Three-index conditions on a few orbitals: ScH⁻, (5e, 7o)

The bond length is set to 1.91 Å. H is the Coulomb Hamiltonian of 5 electrons in the 7 natural orbitals of a ²A₁ CASSCF/cc-pVDZ solution, with 9 inner orbitals (5 a₁, 2 b₁, 2 b₂) kept full. This finite model is defined by its integrals in double precision, and its lower bounds say nothing about the continuum.

Orbitals (C2v labels; main atomic weights; outer means beyond the valence shells):
1 (a₁): σ; H 1s 81%
2 (a₁): Sc 4sσ
3 (a₁): Sc 3dδ
4 (b₁), 5 (b₂): outer Sc pπ
6 (a₁): outer H sσ
7 (a₂): Sc 3dδ

The determinant Φ with occupations |2210000⟩ and unpaired spins up lies at −760.2981 hartree. E is H's lowest doublet eigenvalue, in millihartree (mEh) from there, and −E will be called the correlation energy. On which orbitals must T1 and T2′ be imposed to mend the DQG lower bound?

Energy bounds are rounded outwards (lower ones down, upper ones up). The gaps and percentages that follow come from the printed numbers.

⟨H⟩ is linear in the one- and two-electron density matrices (the moments), so its minimum under conditions that every state obeys is a lower bound, here certified in interval arithmetic. The minimizing moments are called the optimum. With annihilators a, occupations n = a†a and their total N, ⟨B†B⟩ ≥ 0 for any linear combination B of monomials aa (D), a†a† (Q) or a†a (G). For aaa (T1) or a†aa (T2), the three-electron terms cancel in ⟨B†B + BB†⟩ ≥ 0. T2′ is ⟨B†B + CC†⟩ ≥ 0, where C is of type a†aa and B adds single annihilators to it. With S_z = S = 1/2, the sum rules are ⟨X(N↑ − 3)⟩ = ⟨X(N↓ − 2)⟩ = ⟨XS₊⟩ = 0 for X = 1 or a†a.

Full CI (130 ²A₁ functions) gives a state Ψ with the leading weights |2210000⟩ 0.862, |2010200⟩ 0.056, |2012000⟩ 0.056, |0210020⟩ 0.0089, |2102000⟩ 0.0062, |2100200⟩ 0.0062 and occupations 1.979, 1.756, 0.986, 0.128, 0.128, 0.022, 0.002. Ψ proves E ≤ −41.6111 and is numerically exact, so a lower bound's gap to that is its own slack. DQG gives E ≥ −42.141 in 0.2 s, a gap of 0.5299 mEh, or 1.3% of the correlation energy.

Restricted to k orbitals, T1 and T2′ are matrices with one row for each operator, or C(2k,3) + 2k C(2k,2) + 2k rows. The DQG optimum, with (uncertified) occupations 1.977, 1.753, 0.982, 0.130, 0.130, 0.022, 0.006, violates them by over 10⁻⁵ on 11 of the 21 pairs, 35 of the 35 triples and 35 of the 35 quadruples of orbitals. An eigenvalue is the least value of a condition's mean square over B with coefficients of norm 1. Each line below adds the conditions on one of the most violated sets to DQG, or on all sets of a size at once, as separate matrices.
orbitals | rows | lowest eigenvalue | E ≥ | DQG gap closed
{1,2} | 32 | −0.0022 | −42.112 | 5.5%
{2,6} | 32 | −0.0021 | −42.132 | 1.7%
{1,2,6} | 116 | −0.0045 | −41.896 | 46%
{1,2,3} | 116 | −0.0022 | −42.104 | 7.0%
{1,2,4} | 116 | −0.0022 | −42.111 | 5.7%
{1,2,6,7} | 288 | −0.0045 | −41.827 | 59%
{1,2,4,6} | 288 | −0.0045 | −41.885 | 48%
{1,2,5,6} | 288 | −0.0045 | −41.885 | 48%
{1,2,3,6} | 288 | −0.0045 | −41.866 | 52%
all pairs | 672 | – | −42.037 | 20%
all triples | 4060 | – | −41.860 | 53%

Now grow the best of those quadruples, 1 [σ], 2 [Sc 4sσ], 6 [outer H sσ] and 7 [Sc 3dδ], by adding each time the orbital that exposes the lowest eigenvalue. The DQG optimum violates T1 on the set. For B = a₆↑a₂↓a₁↓ (braces are anticommutators), {B†, B} = n₁↓n₂↓n₆↑ + (1−n₁↓)(1−n₂↓)(1−n₆↑) = 1 − n₁↓ − n₂↓ − n₆↑ + n₁↓n₂↓ + n₁↓n₆↑ + n₂↓n₆↑ has the mean 0.0001 in Ψ, but −0.0004 in that optimum.
The DQG optimum violates T2′ on the set. For B = a†₂↑a₆↓a₁↓, {B†, B} = n₁↓(1−n₂↑)n₆↓ + (1−n₁↓)n₂↑(1−n₆↓) = n₂↑ − n₁↓n₂↑ + n₁↓n₆↓ − n₂↑n₆↓ has the rounded mean 0.000 in Ψ, but −0.003 in that optimum. With 288 rows on {1,2,6,7} (0.3 s), E ≥ −41.827: 59% of the DQG gap is closed.

Adding orbital 3, 4 or 5 would expose an eigenvalue of −0.00078, −0.00055 or −0.00055, so 3 [Sc 3dδ] is next. The previous optimum violates T1 on the enlarged set. Take B₁ = a₇↑a₃↑a₂↑ and B₂ = a₇↑a₃↑a₁↑.
rounded mean of | Ψ | optimum
{B₁†, B₁} = n₂↑n₃↑n₇↑ + (1−n₂↑)(1−n₃↑)(1−n₇↑) = 1 − n₂↑ − n₃↑ − n₇↑ + n₂↑n₃↑ + n₂↑n₇↑ + n₃↑n₇↑ | 0.00082 | 0.00140
{B₂†, B₂} = n₁↑n₃↑n₇↑ + (1−n₁↑)(1−n₃↑)(1−n₇↑) | 0.00049 | 0.00021
{B₁†, B₂} = [n₃↑n₇↑ − (1−n₃↑)(1−n₇↑)]a†₂↑a₁↑ = −(1 − n₃↑ − n₇↑)a†₂↑a₁↑ | −0.00011 | −0.00081
In the last column the cross term's size exceeds the Cauchy–Schwarz limit √(0.00140×0.00021) = 0.00054. For B = B₁ + 2B₂, ⟨B†B + BB†⟩ = 0.00140 + 4×0.00021 − 4×0.00081 = −0.00100, against 0.00234 in Ψ.
The previous optimum violates T2′ on the enlarged set. For B = a†₁↓a₃↑a₁↑, {B†, B} = n₁↑(1−n₁↓)n₃↑ + (1−n₁↑)n₁↓(1−n₃↑) = n₁↓ − n₁↑n₁↓ + n₁↑n₃↑ − n₁↓n₃↑ has the mean 0.00035 in Ψ, but −0.00018 in that optimum. With 580 rows on {1,2,3,6,7} (0.6 s), E ≥ −41.7804: 68% of the DQG gap is closed.

Adding orbital 4 or 5 would expose an eigenvalue of −0.00076 or −0.00076, so 4 [outer Sc pπ] is next. The previous optimum violates T1 on the enlarged set. Take B₁ = a₇↑a₄↑a₂↑, B₂ = a₇↑a₄↑a₁↑ and B₃ = a₇↑a₄↑a₃↑.
rounded mean of | Ψ | optimum
{B₁†, B₁} = n₂↑n₄↑n₇↑ + (1−n₂↑)(1−n₄↑)(1−n₇↑) = 1 − n₂↑ − n₄↑ − n₇↑ + n₂↑n₄↑ + n₂↑n₇↑ + n₄↑n₇↑ | 0.05741 | 0.05728
{B₂†, B₂} = n₁↑n₄↑n₇↑ + (1−n₁↑)(1−n₄↑)(1−n₇↑) | 0.01015 | 0.01041
{B₃†, B₃} = n₃↑n₄↑n₇↑ + (1−n₃↑)(1−n₄↑)(1−n₇↑) | 0.00624 | 0.00647
{B₁†, B₂} = [n₄↑n₇↑ − (1−n₄↑)(1−n₇↑)]a†₂↑a₁↑ = −(1 − n₄↑ − n₇↑)a†₂↑a₁↑ | −0.00105 | −0.00188
{B₁†, B₃} = [n₄↑n₇↑ − (1−n₄↑)(1−n₇↑)]a†₂↑a₃↑ = −(1 − n₄↑ − n₇↑)a†₂↑a₃↑ | −0.01883 | −0.01914
{B₂†, B₃} = [n₄↑n₇↑ − (1−n₄↑)(1−n₇↑)]a†₁↑a₃↑ = −(1 − n₄↑ − n₇↑)a†₁↑a₃↑ | −0.00026 | −0.00065
For B = 2B₁ + B₂ + 6B₃, the last column gives ⟨B†B + BB†⟩ = 4×0.05728 + 0.01041 + 36×0.00647 − 4×0.00188 − 24×0.01914 − 12×0.00065 = −0.00223, against 0.00519 in Ψ.
The previous optimum violates T2′ on the enlarged set. Take B₁ = a†₄↓a₇↑a₂↑, B₂ = a†₇↓a₄↑a₃↑ and B₃ = a†₄↓a₇↑a₃↑, with {B₁†, B₂} = 0.
rounded mean of | Ψ | optimum
{B₁†, B₁} = n₂↑(1−n₄↓)n₇↑ + (1−n₂↑)n₄↓(1−n₇↑) = n₄↓ − n₂↑n₄↓ + n₂↑n₇↑ − n₄↓n₇↑ | 0.05712 | 0.05711
{B₂†, B₂} = n₃↑n₄↑(1−n₇↓) + (1−n₃↑)(1−n₄↑)n₇↓ | 0.05713 | 0.05710
{B₃†, B₃} = n₃↑(1−n₄↓)n₇↑ + (1−n₃↑)n₄↓(1−n₇↑) | 0.00659 | 0.00638
{B₁†, B₃} = [(1−n₄↓)n₇↑ − n₄↓(1−n₇↑)]a†₂↑a₃↑ = −(n₄↓ − n₇↑)a†₂↑a₃↑ | 0.01883 | 0.01919
{B₂†, B₃} = −[n₃↑ + (1−n₃↑)]a†₄↑a†₄↓a₇↓a₇↑ = −a†₄↑a†₄↓a₇↓a₇↑ | −0.00437 | −0.00487
For B = 3B₁ − B₂ − 8B₃, the last column gives ⟨B†B + BB†⟩ = 9×0.05711 + 0.05710 + 64×0.00638 − 48×0.01919 − 16×0.00487 = −0.01963, against 0.01921 in Ψ. With 1,024 rows on {1,2,3,4,6,7} (1.1 s), E ≥ −41.7383: 76% of the DQG gap is closed.

Orbital 5 [outer Sc pπ] comes last. With 1,652 rows on {1,2,3,4,5,6,7} (2.5 s), E ≥ −41.6147: 99.3% of the DQG gap is closed, and 0.0036 mEh (0.0087% of the correlation energy) is left.

Leaving one orbital out loses part of the full gain, from DQG to T1 and T2′ on all orbitals:
orbital | occupation in Ψ | E ≥ | share of the full gain lost
1 [σ] | 1.979 | −41.849 | 45%
2 [Sc 4sσ] | 1.756 | −41.913 | 57%
3 [Sc 3dδ] | 0.986 | −41.6725 | 11%
4 [outer Sc pπ] | 0.128 | −41.7383 | 23%
5 [outer Sc pπ] | 0.128 | −41.7383 | 23%
6 [outer H sσ] | 0.022 | −41.7086 | 18%
7 [Sc 3dδ] | 0.002 | −41.7136 | 19%

So 4 of the 7 orbitals, with 17% of the rows, bring 60% of what all 7 gain.